Raising a lower bound for paired electrons, a few operators at a time: 8 electrons in 7 orbitals of the molecule CH₄FN (SMILES CNF) with the three bonds at N each 8° out of plane

The molecule CH₄FN (SMILES CNF), with the three bonds at N each 8° out of plane. Bond lengths in Å: C–N 1.44; N–F 1.42; N–H7 1.02. We keep 8 electrons in 7 delocalized RHF/6-31G* orbitals, named by their main parts, and freeze the other 18. Filled in the mean field: 1 = σ(N–F) + σ(C–N) + σ(N–H7), 2 = σ(N–F) − σ(C–N) − σ(N–H7), 3 = σ(C–N) − σ(N–H7), 4 = sp(N). Empty: 5 = σ*(N–F) + σ*(N–H7) − σ*(C–N), 6 = σ*(N–F) − σ*(N–H7) + σ*(C–N), 7 = σ*(N–H7) + σ*(C–N).

We keep only the states in which every orbital is empty or holds a pair (seniority zero), so that each orbital is a pseudospin. Let b_p remove the pair from orbital p, and n_p = b_p†b_p. Operators on different orbitals commute, b_p b_p = 0 and b_p b_p† = 1 − n_p. Then H = Σ ε_p n_p + Σ_(p<q) [V_pq n_p n_q + K_pq (b_p†b_q + b_q†b_p)], where ε is the energy of a pair, V the repulsion of two pairs and K the exchange integral. It is defined by these rounded values, in millihartree, and any others are zero.
ε1 = −9084, ε2 = −7888, ε3 = −7887, ε4 = −7755, ε5 = −6631, ε6 = −6153, ε7 = −6046
V12 = 1935, V13 = 1972, V14 = 2146, V15 = 2086, V16 = 1972, V17 = 2046, V23 = 1794, V24 = 1935, V25 = 2017, V26 = 1750, V27 = 1812, V34 = 2118, V35 = 1849, V36 = 2038, V37 = 2007, V45 = 1988, V46 = 2044, V47 = 2104, V56 = 1732, V57 = 1815, V67 = 1936
K12 = 161, K13 = 112, K14 = 93, K15 = 107, K16 = 55, K17 = 48, K23 = 56, K24 = 26, K25 = 124, K26 = 88, K27 = 28, K34 = 26, K35 = 35, K36 = 65, K37 = 129, K45 = 39, K46 = 28, K47 = 23, K56 = 60, K57 = 68, K67 = 83

E₀ is the lowest energy of this H for 4 pairs. Leaving out states can only raise the energy, so a lower bound for this H is not one for the whole active space. ⟨H⟩ is linear in the moments, the expectation values of normal-ordered products. As H is real, we can take the state to be real, so that a product and its adjoint have the same moment. Minimizing ⟨H⟩ over all values of the moments that meet a chosen set of necessary conditions is a semidefinite program, and gives a lower bound (the moment or sum-of-squares hierarchy, or bootstrap).

The conditions that we impose are:
- Products of occupations have the moments of some probability distribution over determinants with 4 pairs. Any other moment has the box bounds ±0.5.
- The square O†O has ⟨O†O⟩ ≥ 0 for every real combination O of the operators in a chosen basis, so that their moment matrix ⟨A†B⟩ is positive semidefinite. The basis can hold products of b, b† and n on up to two orbitals. The matrix has a block for each change in the number of pairs: b (with nb), b† (with nb†), b†b (with 1, n and nn), bb and b†b†. A moment enters the program when it first appears in H or in a condition, so a larger basis can bring new unknowns. So we test a candidate on the known part of its matrix, leaving out the operators whose products with it are new moments.

This H is small enough to diagonalize, so we do that first. To make a trial state, we take the main kets of the exact lowest state, and optimize and round their amplitudes. This trial state, which we don't normalize, gives an upper bound. Its kets list the orbitals that hold a pair.
ψ = 200|1 2 3 4⟩ − 15|1 3 4 5⟩ − 13|1 2 4 7⟩ − 8|2 3 4 5⟩ − 7|1 2 3 5⟩ − 7|1 2 4 6⟩ − 7|1 3 4 6⟩ − 4|1 2 3 6⟩ − 3|1 2 4 5⟩ − 3|2 3 4 6⟩ − 2|1 2 3 7⟩ − 2|2 3 4 7⟩ − |1 3 4 7⟩
Its energy is U ≈ −20744.860, and its correlation energy, counted from its first ket, is 31. The orbitals hold 2.00, 1.99, 1.99, 2.00, 0.02, 0.01 and 0.01 electrons, each rounded separately. By the gap we mean U minus the lower bound, and by a gain or loss a rise or fall of the lower bound. We also use E₀ to judge our progress and decide when to stop.

We start with these operators in the basis:
Block b: b1, b2, b3, b4, b5, b6, b7
Block b†: b1†, b2†, b3†, b4†, b5†, b6†, b7†
The bound is then −20746.787.

At each step we look for single operators or small groups that would rule out the current minimizer, and shortlist them, mainly by cheap estimates that use ψ. We try each candidate by solving again, and keep the one that raises the bound most per operator. Those that we show or work through are picked afterwards: the winner, and a sample that favours large gains and violations. Choices are made before rounding, and ties or very near ties are broken arbitrarily. Gains, losses and computed bounds follow from the rounded gaps, so a very small gain or loss shows as zero. Moments, matrix entries, weights and other diagnostics are each rounded from unrounded values, so they can disagree in the last digits, or show as zero when small. Numbers are computed in floating point unless they are called proved. Proved bounds are rounded outwards, and the windows between them come from the printed numbers, as do percentages. By the minimizer we mean the optimal moments, taken near their analytic centre if they aren't unique.

The dual solution is a certificate: it writes ⟨H⟩ as the bound plus nonnegative terms, such as weighted squares. A term's slack is its value in ψ, so the slacks add up to the gap and show where the bound, or ψ, falls short. In a tight certificate, an operator's square can therefore have a large weight only if the operator nearly annihilates ψ. A certificate's split into squares isn't unique, so squares that we quote in different places can come from different splits. If a square averages to −v at the minimizer, forcing it up to zero should raise the bound by about kv²/2, where k is its stiffness. A new operator often gains more than that, since it allows other squares too. One extra solve gives the stiffness of every square: 1/k = gᵀ(∇²Φ)⁻¹g, where g is the gradient of that average with respect to the independent moments, and Φ = −μ Σ log det is the interior-point solver's barrier, summed over the blocks and scalar inequalities, at the central path's point with μ = gap/200.

Step 1. The gap is 1.927. We try 20 candidates, and show 9.
add | lowest eigenvector of the enlarged matrix | eigenvalue −v | eigenvector's square in ψ | k | kv²/2 | gain
n5, b5†b6 | 0.9 b5†b6 − 0.4 n5 | −0.0026 | 0.00064 | 280000 | 0.95 | 0.244
n5b6 | 0.7 b6 − 0.5 n5b6 − 0.4 b5 | −0.0016 | 0.00044 | 650000 | 0.83 | 0.244
n5b7 | 0.7 b7 − 0.7 n5b7 − 0.2 b5 | −0.00033 | 0.0020 | 500000 | 0.027 | 0.033
n6b5 | 0.6 b6 − 0.6 b5 + 0.5 n6b5 | −0.00077 | 0.00089 | 620000 | 0.18 | 0.153
n2b1† | 0.8 n2b1† − 0.5 b2† + 0.4 b1† | −0.0011 | 0.00015 | 110000 | 0.067 | 0.068
n2b3† | 0.9 n2b3† − 0.4 b2† + 0.05 b3† | −0.00030 | 0.0043 | 77000 | 0.003 | 0.006
n2b4† | 0.8 n2b4† − 0.5 b2† + 0.4 b4† | −0.0011 | 0.00012 | 79000 | 0.048 | 0.042
n4b2† | 0.9 b4† − 0.4 n4b2† − 0.06 b2† | −0.00017 | 0.000084 | 1200000 | 0.017 | 0.028
n5b6†, n6b5† | 0.8 n6b5† − 0.6 n5b6† + … | −0.0036 | 0.00070 | 140000 | 0.91 | 0.268
We keep n5b6. The new certificate has n5b6 in the square of b6 − n5b6 − 0.59 b5, with weight 92.

Step 2. The gap is 1.683. We try 30 candidates, and show 8.
(a) The minimizer has ⟨n5n7⟩ = 0.00467 (0.000 in ψ), ⟨n6⟩ = 0.0039, ⟨n7⟩ = 0.00467, ⟨b6†b7⟩ = 0.0031 and ⟨n5b6†b7⟩ = 0.0017. For O = b7 − 0.8 n5b7 − 0.4 b6,
⟨O†O⟩ = ⟨n7⟩ + 0.64⟨n5n7⟩ + 0.16⟨n6⟩ − 1.6⟨n5n7⟩ − 0.8⟨b6†b7⟩ + 0.64⟨n5b6†b7⟩ = 0.00467 + 0.00299 + 0.00062 − 0.00747 − 0.00248 + 0.00109 = −0.00058, against 0.0027 in ψ.
Adding n5b7 would bring in 4 new moments, and give the enlarged matrix the lowest eigenvalue −0.00034, whose eigenvector's square has stiffness 340000, which suggests a gain of 0.020. It gains 0.031.
(b) The minimizer has ⟨n2n5⟩ = 0.0012 (0.0030 in ψ) and ⟨b2†b6⟩ = −0.044 (−0.034 in ψ; coefficient 176 in ⟨H⟩, counting every term with this moment). For A = b2†, B = n5b2† and C = b6†,
⟨A†A⟩ = 1 − ⟨n2⟩ = 0.0074
⟨A†B⟩ = ⟨n5⟩ − ⟨n2n5⟩ = 0.0074, ⟨B†B⟩ = ⟨n5⟩ − ⟨n2n5⟩ = 0.0074
⟨A†C⟩ = ⟨b2†b6⟩ = −0.044, ⟨B†C⟩ = ⟨n5b2†b6⟩ = −0.001, ⟨C†C⟩ = 1 − ⟨n6⟩ = 1.00
So O = A − 0.9B + 0.04C has ⟨O†O⟩ = −0.0018, against 0.00013 in ψ.
Adding n5b2† would bring in 4 new moments, and give eigenvalue −0.0012 and stiffness 410000, so we expect 0.30. It gains 0.433.
Gains from other candidates: b3†b6 and n3n5 → 0.068; n2b6 → 0.424; n5b3 → 0.089; n2b4† → 0.071; n5b6† → 0.119; b3b5 and b5b6 → 0.089.
We keep n5b2†. The new certificate has n5b2† in the square of b2† − 0.38 n5b2† + 0.04 b5† + 0.04 b6†, with weight 556.

Step 3. The gap is 1.250. We try 30 candidates, and show 8.
Terms with most slack, taking at most one from each block: the square of b2† + 0.86 b1† + 0.71 b3† + 0.26 b4† + … with weight 759 has 0.35; 52⟨n1n2n4n7⟩ has 0.22; the square of n5b6 − 0.69 b6 + 0.51 b5 − 0.23 b7 + … with weight 310 has 0.13.
(a) The minimizer has ⟨n5b2†b6⟩ = −0.009 (0.000 in ψ; coefficient 0 in ⟨H⟩), ⟨n6⟩ = 0.003, ⟨n2n5⟩ = 0.003 and ⟨n2n6⟩ = 0.002. For O = b2†b6 + 0.9 n2n5,
⟨O†O⟩ = [⟨n6⟩ − ⟨n2n6⟩] + 0.81⟨n2n5⟩ + 1.8⟨n5b2†b6⟩ = 0.0010 + 0.0024 − 0.0162 = −0.0128, against 0.0036 in ψ.
Adding b2†b6 and n2n5 would give eigenvalue −0.0074 and stiffness 4100, so we expect 0.11. They gain 0.076.
(b) The minimizer has ⟨n5b2†b7⟩ = −0.021 (0.000 in ψ; coefficient 0 in ⟨H⟩) and ⟨n7⟩ = 0.005. For O = b7 + n5b2,
⟨O†O⟩ = ⟨n7⟩ + ⟨n2n5⟩ + 2⟨n5b2†b7⟩ = 0.005 + 0.003 − 0.042 = −0.034, against 0.0074 in ψ.
Adding n5b2 would give eigenvalue −0.023 and stiffness 680, so we expect 0.18. It gains 0.154.
(c) The minimizer has ⟨n5b3†b6⟩ = −0.016 (0.000 in ψ; coefficient 0 in ⟨H⟩), ⟨n5b1†b6⟩ = 0.013 (0.000 in ψ; coefficient 0 in ⟨H⟩), ⟨n1⟩ = 0.998, ⟨n3⟩ = 0.994, ⟨n5⟩ = 0.008, ⟨n5n6⟩ = 0.001 and ⟨b1†b3⟩ = 0.002. For O = n5b6† − 0.8 b1† + 0.8 b3†,
⟨O†O⟩ = [⟨n5⟩ − ⟨n5n6⟩] + 0.64[1 − ⟨n1⟩] + 0.64[1 − ⟨n3⟩] − 1.6⟨n5b1†b6⟩ + 1.6⟨n5b3†b6⟩ − 1.28⟨b1†b3⟩ = 0.007 + 0.001 + 0.004 − 0.021 − 0.026 − 0.003 = −0.038, against 0.011 in ψ.
Adding n5b6† would give eigenvalue −0.022 and stiffness 1400, so we expect 0.34. It gains 0.189.
Gains from other candidates: n5b3 → 0.111; n5b7† → 0.044; b2b5 and b5b6 → 0.085; b2b5 and b5b7 → 0.038; b1†b5† and b5†b6† → 0.107.
We keep n5b6†.

Step 4. The gap is 1.061. We try 27 candidates, and show 8.
Slack in each block or other part of the certificate, leaving out any that rounds to zero: determinants 0.53, b 0.27, b† 0.26.
(a) The minimizer has ⟨n5b2†b7⟩ = −0.0074 (0.000 in ψ; coefficient 0 in ⟨H⟩), ⟨n7⟩ = 0.005 and ⟨n2n5⟩ = 0.0030. For O = n5b2 + 0.9 b7,
⟨O†O⟩ = ⟨n2n5⟩ + 0.81⟨n7⟩ + 1.8⟨n5b2†b7⟩ = 0.0030 + 0.0041 − 0.0133 = −0.0062, against 0.0065 in ψ.
Adding n5b2 would give eigenvalue −0.0059 and stiffness 1400, so we expect 0.024. It gains 0.036.
(b) The minimizer has ⟨n3n7⟩ = 0.0009 (0.0002 in ψ) and ⟨b3†b7⟩ = −0.0654 (−0.0640 in ψ; coefficient 258 in ⟨H⟩). For A = n7b3† and B = b7†,
⟨A†A⟩ = ⟨n7⟩ − ⟨n3n7⟩ = 0.00381
⟨A†B⟩ = ⟨b3†b7⟩ = −0.0654, ⟨B†B⟩ = 1 − ⟨n7⟩ = 1.00
So O = A + 0.07B has ⟨O†O⟩ = −0.00045, against 0.000081 in ψ.
Adding n7b3† would bring in 7 new moments, and give eigenvalue −0.00061 and stiffness 46000, so we expect 0.009. It gains 0.024.
(c) The minimizer has ⟨n5n7⟩ = 0.00325 (0.0000 in ψ), ⟨n2⟩ = 0.99, ⟨n6⟩ = 0.0033, ⟨n7⟩ = 0.0047, ⟨b2†b6⟩ = −0.038, ⟨b2†b7⟩ = −0.007, ⟨b6†b7⟩ = 0.0030 and ⟨n5b6†b7⟩ = 0.0000. For O = b6 − 0.9 b7 + 0.8 n5b7 + 0.04 b2,
⟨O†O⟩ = ⟨n6⟩ + 0.81⟨n7⟩ + 0.64⟨n5n7⟩ + 0.0016⟨n2⟩ − 1.8⟨b6†b7⟩ + 1.6⟨n5b6†b7⟩ + 0.08⟨b2†b6⟩ − 1.44⟨n5n7⟩ − 0.072⟨b2†b7⟩ + 0.064⟨n5b2†b7⟩ = 0.0108 (diagonal) − 0.0131 (cross terms) = −0.0023, against 0.00080 in ψ.
Adding n5b7 would bring in the new moments ⟨n5b1†b7⟩, ⟨n5b3†b7⟩ and ⟨n5b4†b7⟩, and give eigenvalue −0.00092 and stiffness 500000, so we expect 0.21. It gains 0.262.
Gains from other candidates: b5†b2, b5†b6 and b5†b7 → 0.186; n5b1† → 0.049; n6b4† → 0.017; n5b7† → 0.015; b1†b5† and b5†b6† → 0.049.
We keep n5b7.

Step 5. The gap is 0.799. We try 29 candidates, and show 13.
Terms with most slack: the square of b7 + 0.89 b6 + 0.85 b5 + 0.23 n5b6 + … with weight 407 has 0.23; the square of b1† + 0.83 b2† + 0.68 b3† + 0.14 b4† + … with weight 597 has 0.20; 120⟨n1n3n4n6⟩ has 0.14.
(a) The minimizer has ⟨n1n5⟩ = 0.0064 (0.0070 in ψ). For A = b1†, B = n5b1† and C = b2†,
⟨A†A⟩ = 1 − ⟨n1⟩ = 0.00198
⟨A†B⟩ = ⟨n5⟩ − ⟨n1n5⟩ = 0.00198, ⟨B†B⟩ = ⟨n5⟩ − ⟨n1n5⟩ = 0.00198
⟨A†C⟩ = ⟨b1†b2⟩ = 0.00360, ⟨B†C⟩ = ⟨n5b1†b2⟩ = 0.00293, ⟨C†C⟩ = 1 − ⟨n2⟩ = 0.0070
So O = A − 0.6B − 0.3C has ⟨O†O⟩ = −0.00016, against 0.00013 in ψ.
Adding n5b1† would bring in the new moments ⟨n5b1†b3⟩ and ⟨n5b1†b4⟩, and give eigenvalue −0.00016 and stiffness 2600000, so we expect 0.033. It gains 0.037.
(b) The minimizer has ⟨n5b4†b7⟩ = 0.014 (0.000 in ψ; coefficient 0 in ⟨H⟩), ⟨n4⟩ = 1.00, ⟨n5⟩ = 0.0084, ⟨n4n5⟩ = 0.00744, ⟨n5n7⟩ = 0.0004 and ⟨b4†b5⟩ = −0.034. For O = b5 − n4b5 − 0.9 n5b7 + 0.05 b4,
⟨O†O⟩ = ⟨n5⟩ + ⟨n4n5⟩ + 0.81⟨n5n7⟩ + 0.0025⟨n4⟩ − 2⟨n4n5⟩ + 0.1⟨b4†b5⟩ − 0.09⟨n5b4†b7⟩ = 0.01866 (diagonal) − 0.01954 (cross terms) = −0.00088, against 0.00026 in ψ.
Adding n4b5 would bring in 5 new moments, and give eigenvalue −0.00035 and stiffness 560000, so we expect 0.034. It gains 0.026.
Gains from other candidates: b4†b7, n5 and n4n5 → 0.013; b4†b7 and n4n5 → 0.013; n1b6 → 0.018; n4b6 → 0.001; n5b4 → 0.016; n6b1† → 0.013; n7b3† → 0.001; n5b4† → 0.035; n5b7† → 0.017; b4b5 and b5b7 → 0.016; b1†b5† and b5†b6† → 0.019.
We keep n5b1†. The new certificate has n5b1† in the square of n5b2† − 0.64 b2† − 0.48 n5b1† + 0.3 b1† + …, with weight 1578.

Step 6. The gap is 0.762. We try 26 candidates, and show 13.
Slack by part: determinants 0.24, b 0.28, b† 0.24.
(a) The minimizer has ⟨n5b4†b7⟩ = 0.013 (0.000 in ψ; coefficient 0 in ⟨H⟩), ⟨n7⟩ = 0.004, ⟨n4n5⟩ = 0.007 and ⟨n4n7⟩ = 0.004. For O = b4†b7 − 0.8 n4n5,
⟨O†O⟩ = [⟨n7⟩ − ⟨n4n7⟩] + 0.64⟨n4n5⟩ − 1.6⟨n5b4†b7⟩ = 0.0000 + 0.0045 − 0.0208 = −0.0163, against 0.0048 in ψ.
Adding b4†b7 and n4n5 would give eigenvalue −0.010 and stiffness 370, so we expect 0.019. They gain 0.012.
(b) The minimizer has ⟨n5b2†b7⟩ = −0.0025 (0.0000 in ψ; coefficient 0 in ⟨H⟩), ⟨n2n5⟩ = 0.0029 and ⟨n5n7⟩ = 0.0003. For O = n5b7 + 0.6 n5b2,
⟨O†O⟩ = ⟨n5n7⟩ + 0.36⟨n2n5⟩ + 1.2⟨n5b2†b7⟩ = 0.00030 + 0.00104 − 0.00300 = −0.00166, against 0.0011 in ψ.
Adding n5b2 would give eigenvalue −0.0023 and stiffness 3600, so we expect 0.010. It gains 0.030.
(c) The minimizer has ⟨n4n6⟩ = 0.0034 (0.0026 in ψ). For A = b4†b6 and B = n4,
⟨A†A⟩ = ⟨n6⟩ − ⟨n4n6⟩ = 0
⟨A†B⟩ = ⟨b4†b6⟩ = −0.024, ⟨B†B⟩ = ⟨n4⟩ = 1.00
So O = A + 0.02B has ⟨O†O⟩ = −0.00056, against 0.000006 in ψ.
Adding n4 and b4†b6 would give eigenvalue −0.00057 and stiffness 100000, so we expect 0.016. They gain 0.002.
Gains from other candidates: n4b5 → 0.011; n5b1 → 0.023; n5b4 → 0.024; n3b2† → 0.012; n5b3† → 0.020; n5b4† → 0.021; n5b7† → 0.016; n6b7† and n7b6† → 0.020; b1b5, b4b5 and b5b7 → 0.015; b4b5 and b5b7 → 0.014.
We keep n5b2. The new certificate has n5b2 in the square of b5 − 0.38 b6 − 0.16 n5b7 − 0.16 n5b2 + …, with weight 746.

Step 7. The gap is 0.732. We try 44 candidates, and show 7.
Gains from some candidates: b4†b7 and n4n5 → 0.001; b7†b6, n7 and n6n7 → 0.023; n7b6 → 0.011; n3b2† → 0.014; n5b7† → 0.004; n6b7† and n7b6† → 0.023; b4†b5†, b5†b6† and b5†b7† → 0.008.
A larger group can help where its members can't. So when progress is slow, we may also add many of a block's operators at once, and repeatedly drop those that the certificate needs least. Of the groups along the way that are small enough for one step (never over 14) and keep over 15% of the gain that the pruning starts with, we take the one that gains most per operator. Blocks that lack fewer than four operators are left out. A dash means that the operators added gain too little to be worth pruning, or that pruning left no such group. In block b†b the pruning starts from only 40 of the missing operators.
block | missing operators | gain from all | group left by pruning | its gain | per operator
b†b | 71 | 0.336 | b1†b5, b2†b5, b3†b5, b7†b6, n7, n6n7 | 0.027 | 0.0045
b | 39 | 0.330 | n2b6, n4b6, n6b7, n7b6 | 0.146 | 0.037
b† | 39 | 0.335 | n2b6†, n6b2†, n7b2†, n5b7†, n7b6† | 0.176 | 0.035
bb | 21 | 0.004 | – | – | –
b†b† | 21 | 0.008 | – | – | –
We keep n2b6, n4b6, n6b7 and n7b6.

Step 8. The gap is 0.586. We try 30 candidates, and show 11.
(a) The minimizer has ⟨n7b2†b6⟩ = −0.025 (0.000 in ψ; coefficient 0 in ⟨H⟩), ⟨n2⟩ = 0.993, ⟨n7⟩ = 0.005 and ⟨n6n7⟩ = 0.001. For O = n7b6† + 0.9 b2†,
⟨O†O⟩ = [⟨n7⟩ − ⟨n6n7⟩] + 0.81[1 − ⟨n2⟩] + 1.8⟨n7b2†b6⟩ = 0.004 + 0.006 − 0.045 = −0.035, against 0.010 in ψ.
Adding n7b6† would bring in the new moment ⟨n5n7b1†b6⟩, and give eigenvalue −0.023 and stiffness 470, so we expect 0.12. It gains 0.101.
(b) The minimizer has ⟨n6b3†b7⟩ = −0.019 (0.000 in ψ; coefficient 0 in ⟨H⟩) and ⟨n3n6⟩ = 0.001. For O = n6b3 + n6b7,
⟨O†O⟩ = ⟨n3n6⟩ + ⟨n6n7⟩ + 2⟨n6b3†b7⟩ = 0.001 + 0.001 − 0.038 = −0.036, against 0.0018 in ψ.
Adding n6b3 would bring in 6 new moments, and give eigenvalue −0.027 and stiffness 540, so we expect 0.20. It gains 0.091.
(c) The minimizer has ⟨n3⟩ = 0.995 and ⟨n6⟩ = 0.003. For O = n6b7† + 0.9 b3†,
⟨O†O⟩ = [⟨n6⟩ − ⟨n6n7⟩] + 0.81[1 − ⟨n3⟩] + 1.8⟨n6b3†b7⟩ = 0.002 + 0.004 − 0.034 = −0.028, against 0.0075 in ψ.
Adding n6b7† would bring in the new moment ⟨n5n6b1†b7⟩, and give eigenvalue −0.027 and stiffness 270, so we expect 0.10. It gains 0.092.
Gains from other candidates: b3†b6 and b7†b6 → 0.080; n5b1 → 0.009; n6b1 → 0.016; n7b2 → 0.073; n2b6† → 0.046; n6b2†, n7b2† and n7b6† → 0.102; n5b7† → 0.008; b3b6 and b6b7 → 0.091.
We keep n7b6†.

With 11 operators added, the bound is −20745.345 and the gap is 0.485. We stop here, because little is left to gain in this way.

Gains from completing one block: b†b → 0.089; b → 0.084; b† → 0.088; bb → 0.010; b†b† → 0.011.
Putting every allowed operator into the basis would leave a gap of 0.396.

To see which of the first 7 choices still matter, we take each out of the final basis in turn:
operators | gain when added | loss if removed now
n5b6 | 0.244 | 0.611
n5b2† | 0.433 | 0.053
n5b6† | 0.189 | 0.313
n5b7 | 0.262 | 0.289
n5b1† | 0.037 | 0.067
n5b2 | 0.030 | 0.026
n2b6, n4b6, n6b7, n7b6 | 0.146 | 0.247

A cheaper search takes the candidate with the highest score per operator at each step, without trying the others. Let −v be the lowest eigenvalue that the candidate's block would have at the minimizer, and s the average in ψ of that eigenvector's square. From the same start, each score picks up to 11 operators, and stops sooner if it finds no candidate that fits. These are its picks, and the gap after each:
By the violation v: n5b6† and n6b5† → 1.659; n7b3† → 1.570; n6b2† → 1.356; n6b7† → 1.353; n5b7 → 1.352; n5b7† → 1.062; n5b4† → 0.965; n6b3† → 0.847; n7b5† → 0.837; n7b6† → 0.816.
By the relative violation v/(v + s): n3b7 → 1.925; n2b4† → 1.874; n2b1† → 1.833; n1b4† → 1.580; n4b5 → 1.404; n1b5 → 1.252; n4b5† → 1.241; n6b4† → 1.237; n6b1† → 1.227; n6b7† → 1.206; n6b7 → 1.079.
By their product v²/(v + s): n5b6† and n6b5† → 1.659; n7b3† → 1.570; n6b2† → 1.356; n5b6 → 1.049; n6b5 → 1.031; n7b2† → 0.972; n7b6† → 0.939; n7b5† → 0.861; n7b5 → 0.610; n5b4† → 0.588.
By the estimate kv²/2, capped at gap × v/(v + s): n5b6 → 1.683; n2b6 → 1.259; n5b6† → 1.062; n5b7 → 0.838; n5b7† → 0.793; n5b1† → 0.758; n6b7 → 0.699; n6b7† → 0.555; n6b3† → 0.514; n6b2† → 0.494; n7b2† → 0.491.
The search above, which also added many operators at once and pruned them, left 0.485 after 11 operators.

The sum-of-squares certificate for the conditions that we chose, rounded to rational numbers and verified in exact arithmetic, proves E₀ ≥ −20745.345. These are some of its main squares:
weight | operator | slack
1572 | b1† − 0.13 n5b1† + 0.1 b2† + 0.07 b3† + … | 0.068
1341 | b7 + 0.4 n7b6 − 0.09 n5b6 + 0.07 b3 + … | 0.101
1218 | b6 − 0.19 n7b6 + 0.14 n5b7 − 0.13 n5b6 + … | 0.088
1102 | n5b2† − 0.64 b2† − 0.39 n5b1† + … | 0.008
838 | b5 + 0.16 n5b6 − 0.13 n5b2 − 0.08 n5b7 + … | 0.069
527 | b2† + 0.32 n5b1† + 0.09 b5† + 0.04 b6† + … | 0.050
To see why b7 and b3 go together, note that b7|1 2 4 7⟩ = b3|1 2 3 4⟩. These kets have amplitudes −13 and 200 in ψ, so they cancel in b7 + 0.065 b3. Its square averages to 0.00027 in ψ, against 0.0044 for b7 alone.
Note that b2†|1 3 4 5⟩ = b5†|1 2 3 4⟩. These kets have amplitudes −15 and 200 in ψ, so they cancel in b2† + 0.075 b5†. Its square averages to 0.0013 in ψ, against 0.0068 for b2† alone.

With the trial state, we have proved −20745.345 ≤ E₀ ≤ −20744.859, a window of 0.486, or 1.6% of ψ's correlation energy. Our earlier diagonalization gave E₀ ≈ −20745.256, so the lower bound is off by 0.089 and the upper by 0.397.